A particle in a heptomino

· A · · ·
· B C D E
F G · · ·

A to G are unit squares. Bound the lowest eigenvalue λ of the continuum −∇² in the lettered region, with ψ = 0 on its walls. Which shared edges matter most to the lower bound?

Bounds are rounded outwards (lower ones down, upper ones up). Gaps, losses and percentages come from the printed bounds.

Enlarging the region lowers λ, so the enclosing 5×3 box gives λ ≥ π²(1/25 + 1/9) ≥ 1.491. Rounding it into a disc of the same area 7 also lowers it (Faber–Krahn), so λ ≥ 2.4048²π/7 ≥ 2.595. Along a wall-to-wall chord of length ℓ, the kinetic energy is at least π²/ℓ² per unit probability. Summed over the axis-parallel chords through a point, 1/ℓ² is 1/16 + 1/9 = 25/144 in B; 1/9 + 1/4 = 13/36 in G; 1/16 + 1 = 17/16 in C, D and E; 1/9 + 1 = 10/9 in A; 1/4 + 1 = 5/4 in F. So λ ≥ 25π²/144 ≥ 1.713.

The inscribed 4×1 rectangle BCDE gives λ ≤ 17π²/16 ≤ 10.49. A better trial state mixes the normalized ground states of three rectangles, each extended by zero: u₁ on BCDE (4×1, level 10.49), u₂ on ABG (1×3, level 10.97) and u₃ on FG (2×1, level 12.34). Where they overlap, (∫uᵢuⱼ, ∫∇uᵢ·∇uⱼ) is (0.171, 0.295) for u₁u₂; (0.214, 0.767) for u₂u₃. These are rounded to the safe side, and ψ = 5u₁ + 5u₂ + 2u₃ has ∫ψ² ≥ 66.83 and ∫|∇ψ|² ≤ 615.95, so λ ≤ 9.217.

Hersch's method gives each shared edge its own number p, and adds p∫ψ² over that edge to the energy on one side and −p∫ψ² on the other, which changes nothing in total. Each square then separates into intervals with these Robin coefficients at their ends (∞ at walls), and λ is at least the lowest square's level. The table gives each interval's two coefficients and its ground state, with rounded constants and coordinates measured within the square, and adds up the exact levels, each rounded down.

square | x ends: ground state | y ends: ground state | level ≥
A | (∞, ∞): sin(πx) | (−1.9, ∞): sinh(1.80(1−y)) | 9.86 − 3.24 = 6.62
B | (∞, 1.8): sin(2.25x) | (0.4, 1.9): cos(1.28y − 0.30) | 5.04 + 1.63 = 6.67
C | (−1.8, 1.8): exp(−1.8x) | (∞, ∞): sin(πy) | −3.24 + 9.86 = 6.62
D | (−1.8, 1.9): sinh(1.80(1−x) + 1.8) | (∞, ∞): sin(πy) | −3.24 + 9.86 = 6.62
E | (−1.9, ∞): sinh(1.80(1−x)) | (∞, ∞): sin(πy) | −3.24 + 9.86 = 6.62
F | (∞, −1.9): sinh(1.80x) | (∞, ∞): sin(πy) | −3.24 + 9.86 = 6.62
G | (1.9, ∞): sin(2.27(1−x)) | (∞, −0.4): sin(1.26y) | 5.14 + 1.59 = 6.73

Hence λ ≥ 6.62, set by A, C, D, E and F. Subdividing tightens this. Each row below uses the optimal p on its grid for the lower bound, and Rayleigh–Ritz with piecewise biquadratic functions for the upper one. Graded parts grow as 1:3:5:… from both ends.

parts per side | numbers p | functions | lower | upper | gap/upper | time
1 | 6 | 13 | 6.68 | 7.96 | 16% | 7 ms
2 equal | 40 | 81 | 7.02 | 7.83 | 10% | 10 ms
4 equal | 192 | 385 | 7.36 | 7.75 | 5.0% | 30 ms
8 equal | 832 | 1665 | 7.54 | 7.72 | 2.3% | 70 ms
8 graded | 832 | 1665 | 7.619 | 7.703 | 1.1% | 80 ms
16 graded | 3456 | 6913 | 7.675 | 7.700 | 0.32% | 0.4 s

The certificate's 6.62 closes 79% of the gap between Faber–Krahn's 2.595 and the upper bound 7.700.

The undivided squares give 6.686 with optimal p. Here one edge at a time is held at p = 0, a plain Neumann cut, and the others are re-optimized.

edge | size of its best p | λ ≥ | loss
B–C | 1.78 | 4.989 | 1.697
F–G | 1.89 | 5.739 | 0.947
A–B | 1.89 | 5.868 | 0.818
B–G | 0.42 | 6.289 | 0.397
C–D | 1.79 | 6.636 | 0.050
D–E | 1.89 | 6.685 | 0.001